The spin of four strongly repelling electrons on a bow tie

The five sites have one orbital each, and the six bonds are 1–2–3, 4–5, 1–3, 1–4 and 1–5. The Hamiltonian is H = −t Σ hᵢⱼ + U Σ nᵢ↑nᵢ↓, where hᵢⱼ = Σσ (c†ᵢσ cⱼσ + h.c.) hops along a bond. Here t = 1, so energies are in units of t.

This finite Hubbard model holds four electrons, and E(S) is its lowest energy with total spin S. Which spin does the ground state have at large U, and from which U on can that be proved?

Each U that suffices for the proof is rounded up, as are bounds marked ≤. Ratios come from the printed numbers.

The one-electron levels are −2.56155, −1, 1 (twice) and 1.56155. The fully polarized state fills the lowest four, for an energy of −1.5616 at any U. There is one hole, and the product of the matrix elements −t is negative around the loop through sites 1, 2 and 3, so Nagaoka's sign condition fails. Let T be the hopping, P project on states with no doubly occupied site, and Q = 1 − P. At U = ∞ only PTP is left.

S | multiplets in P | in Q | lowest of T | lowest of PTP
0 | 10 | 40 | −7.1231 | −2.5616
1 | 15 | 30 | −5.1231 | −2.2361
2 | 5 | 0 | −1.5616 | −1.5616

The singlet wins at U = ∞, and since that state feels no repulsion, its energy E* ≈ −2.5616 is an upper bound at every U. For another spin, let γ be the height of PTP above E*, and κ the depth of T below E*, so that Q(H − E*)Q ≥ U − κ. With B = QTP, the Schur complement shows that this spin lies above E* once U > κ + ‖B(PTP − E*)⁻¹B†‖, and more crudely once U > κ + ‖B‖²/γ. For S = 1 the crude value is about 2.5615 + 10.87/0.3255. Keeping all of QHQ gives the exact U at which the spin passes E*. Each value is rounded up and verified (0.01 s in all), and covers every larger U. S = 2 has no states in Q, and stays above E*.

S | κ | γ | ‖B‖² | U that suffices: crude | with the resolvent | with all of QHQ
1 | 2.5615 | 0.3255 | 10.87 | 36.0 | 31.6 | 27.1

So the ground state is a singlet for every U ≥ 27.1. The crude test asks for 1.33 times that, and the resolvent for 1.17 times. The singlet's own energy is lower at finite U, and an upper bound found at one U holds for all smaller U. Using it in place of E* extends the proof a step at a time.

from U | E(0) ≤ | first other spin to reach it | proved down to U
27.1 | −3.0876 | 1 | 9.09
9.09 | −3.9459 | 1 | 3.02
3.02 | −5.3405 | none | 0

Together these prove S = 0 for all U ≥ 0. Uncertified values of E(S) − E*, for the spins that depend on U, are:

U | S = 0 | S = 1
1 | −3.837 | −2.070
2 | −3.253 | −1.686
5 | −2.122 | −0.976
10 | −1.282 | −0.463
20 | −0.699 | −0.105
50 | −0.292 | 0.145
100 | −0.148 | 0.234

Other electron numbers N < 5 go the same way. Each other spin listed has no states in Q, and so stays above E* at every U.

N | E* | other S | κ | γ
2 | −3.7785 (S = 0) | 1 | −0.2170 | 0.2170
3 | −3.5289 (S = 1/2) | 3/2 | −0.9674 | 0.9674